Building the Kantorovich potential of five electrons on 10 sites of a honeycomb lattice

A finite lattice model has five electrons, at most one per site. Along two unit vectors at 60°, the sites are A (1,0), B (1,1), C (2,1), D (0,2), E (2,2), F (1,3), G (3,3), H (4,3), J (1,4), K (2,4):

  A
   B C
  D   E
     F   G H
      J K

The screened pair energy 120 exp(−r/5)/r is rounded to w = 98, 49, 40, 27, 22, 17, 16, 13, 12, 10, 8 at squared distances r² = 1, 3, 4, 7, 9, 12, 13, 16, 19, 21, 27. The mean occupations are ρ = A 0.2, B 0.2, C 0.4, D 0.2, E 0.6, F 0.4, G 0.8, H 0.8, J 0.6, K 0.8. A plan is a mixture of configurations (lists of occupied sites) with these means, and V is the least mean repulsion of any plan. No quantum state with these occupations has less.

The pair energies are
   B  C  D  E  F  G  H  J  K
A 98 49 49 27 22 12  8 13 10
B    98 98 49 40 17 12 22 16
C       49 98 49 27 17 27 22
D          40 49 16 10 27 17
E             98 49 27 49 40
F                40 22 98 49
G                   98 49 98
H                      27 49
J                         98

Given any potential u on the sites, call a configuration's repulsion minus its sum of u its net energy. If c is the lowest of the 252 net energies, averaging gives V ≥ c + Σ u_i ρ_i. Start from the Fermi–Amaldi potential, 4/5 of Σ_{j≠i} w_ij ρ_j, rounded: u = A 85, B 138, C 149, D 115, E 179, F 199, G 201, H 137, J 185, K 190. The lowest is ACFHK, with c = 297 − 85 − 149 − 199 − 137 − 190 = −463, so V ≥ −463 + 847.6 = 384.6.

If every lowest configuration has at most k electrons in a set S, but ρ(S) > k, raising u on S by δ gains δ(ρ(S) − k), until a fuller configuration ties. Each step scans many sets for an S with a large gain. It lists the configurations that are lowest, then one that ties with them soonest and its present net energy.
1. S = CEGHK has ρ = 3.4 but gets 3 from ACFHK. CFGHK has 4 there, at 471 − 149 − 199 − 201 − 137 − 190 = −405, so δ = 58. Now u = (85, 138, 207, 115, 237, 199, 259, 195, 185, 248), c = −637, V ≥ 407.8.
2. S = ADEFGJ has ρ = 2.8 but gets 2 from ACFHK, CFGHK. ACFGK has 3 there, at 378 − 85 − 207 − 199 − 259 − 248 = −620, so δ = 17. Now u = (102, 138, 207, 132, 254, 216, 276, 195, 202, 248), c = −671, V ≥ 421.4.
3. S = JK has ρ = 1.4 but gets 1 from ACFGK, ACFHK, CFGHK. AEHJK has 2 there, at 348 − 102 − 254 − 195 − 202 − 248 = −653, so δ = 18. Now u = (102, 138, 207, 132, 254, 216, 276, 195, 220, 266), c = −689, V ≥ 428.6.
4. S = GJK has ρ = 2.2 but gets at most 2 from ACFGK, ACFHK, AEHJK, CFGHK. AEGJK has 3 there, at 445 − 102 − 254 − 276 − 220 − 266 = −673, so δ = 16. Now u = (102, 138, 207, 132, 254, 216, 292, 195, 236, 282), c = −721, V ≥ 431.8.
5. S = BDEF has ρ = 1.4 but gets 1 from ACFGK, AEGJK, AEHJK, CFGHK. DEGHJ has 2 there, at 392 − 132 − 254 − 292 − 195 − 236 = −717, so δ = 4. Now u = (102, 142, 207, 136, 258, 220, 292, 195, 236, 282), c = −725, V ≥ 433.4.
6. S = B has ρ = 0.2 but gets none from ACFGK, AEGJK, AEHJK, CFGHK, DEGHJ. BEGHJ has 1 there, at 399 − 142 − 258 − 292 − 195 − 236 = −724, so δ = 1. Now u = (102, 143, 207, 136, 258, 220, 292, 195, 236, 282), c = −725, V ≥ 433.6.

The lowest configurations can now be mixed into ρ, and such a plan attains the bound:
probability | configuration | repulsion | sum of u
0.4 | CFGHK | 49 + 27 + 17 + 22 + 40 + 22 + 49 + 98 + 98 + 49 = 471 | 1196
0.2 | AEGJK | 27 + 12 + 13 + 10 + 49 + 49 + 40 + 49 + 98 + 98 = 445 | 1170
0.2 | BEHJK | 49 + 12 + 22 + 16 + 27 + 49 + 40 + 27 + 49 + 98 = 389 | 1114
0.2 | DEGHJ | 40 + 16 + 10 + 27 + 49 + 27 + 49 + 98 + 49 + 27 = 392 | 1117
Hence V = 0.4·471 + 0.2·445 + 0.2·389 + 0.2·392 = 433.6, which is 96.16 below the mean field, Σ_{i<j} w_ij ρ_i ρ_j = 529.76. Relative to that 96.16, the gap was 51% initially, 27% after step 1, 5.2% after step 3 and 0.21% after step 5.

An error in the potential leaves the bound valid, at this price:
change | a lowest configuration | change in c | change in Σ u_i ρ_i | loss
u_G + 5 | ACFGK | −5 | 4 | 1
u_G − 5 | AEHJK | 0 | −4 | 4
u_K + 5 | ACFGK | −5 | 4 | 1
u_K − 5 | BEGHJ | 0 | −4 | 4
u_J + 5 | AEGJK | −5 | 3 | 2
u_J − 5 | ACFGK | 0 | −3 | 3
u_F + 5 | ACFGK | −5 | 2 | 3
u_F − 5 | AEGJK | 0 | −2 | 2